The best order of 5 unequal ions in a quartic well

5 classical particles move on the x axis: 4 of kind A (charge q = 2, trap energy 0.5x⁴) and 1 of kind B (charge q = 3, trap energy 0.75x⁴). A pair at distance r adds qq′/r. Find the order in the ground state, and enclose its energy E₀.

Bounds, including the cost of other orders, are rounded outwards (lower ones down, upper ones up), and the closest rival's energy down and its slack up. Percentages come from the printed bounds.

In a fixed order each pair energy is convex in x′ − x, so it lies above its tangent at trial positions, a constant force qq′/r². The particles then decouple. With G the net force on one from the others, minimizing qx⁴/4 − Gx gives E ≥ E_trial − Σ [qx⁴/4 − Gx + ¾(G⁴/q)^(1/3)] for that whole order. Take AAAAB at −1.71, −0.96, −0.16, 0.66, 1.55. For each later particle, a row gives the distance, the pair energy and the force on that particle.
A₁ | 0.75, 5.333, 7.111 | 1.55, 2.581, 1.665 | 2.37, 1.688, 0.712 | 3.26, 1.84, 0.565
A₂ | 0.8, 5, 6.25 | 1.62, 2.469, 1.524 | 2.51, 2.39, 0.952
A₃ | 0.82, 4.878, 5.949 | 1.71, 3.509, 2.052
A₄ | 0.89, 6.742, 7.575
particle | G | qx³ | slack
A₁ | −10.053 | −10 | 7.9×10⁻⁵
A₂ | −1.615 | −1.769 | 0.0022
A₃ | −0.086 | −0.008 | 0.0092
A₄ | 0.61 | 0.575 | 0.00023
B₅ | 11.144 | 11.172 | 1.8×10⁻⁵
The rows' pair energies sum to 11.442 + 9.859 + 8.387 + 6.742, and the trap adds 9.124. The minimum for AAAAB is therefore in [45.542, 45.555].

trial for AAAAB | lower | upper | gap/E₀
equal spacing 0.8 from −1.7, matched to the equilibrium | 43.7 | 45.8 | 4.6%
equilibrium rounded to 0.1 | 40.7 | 45.8 | 11%
equilibrium rounded to 0.01 | 45.542 | 45.555 | 0.029%
equilibrium rounded to 0.001 | 45.553925 | 45.553958 | 7.2×10⁻⁵%

The closest rival, AAABA, taken at −1.7, −0.94, −0.13, 0.82, 1.7, has the unbalanced forces −0.013, −0.021, −0.119, 0.128, 0.036, so it can't go below its energy less its slack, 45.6323 − 0.0221 = 45.6102. Certifying all 3 orders (up to reflection) at their equilibria, in interval arithmetic, took under 0.01 s.
rank | order | spacings | E, at least
1 | AAAAB | 0.75, 0.80, 0.82, 0.89 | 45.553953
2 | AAABA | 0.76, 0.81, 0.96, 0.88 | 45.6318
3 | AABAA | 0.76, 0.94, 0.94, 0.76 | 45.818
The first equilibrium's energy is at most 45.553954. So 45.553953 ≤ E₀ ≤ 45.553954, and the ground state is AAAAB. Any inequivalent order costs at least 0.077 more, about 0.17% of E₀.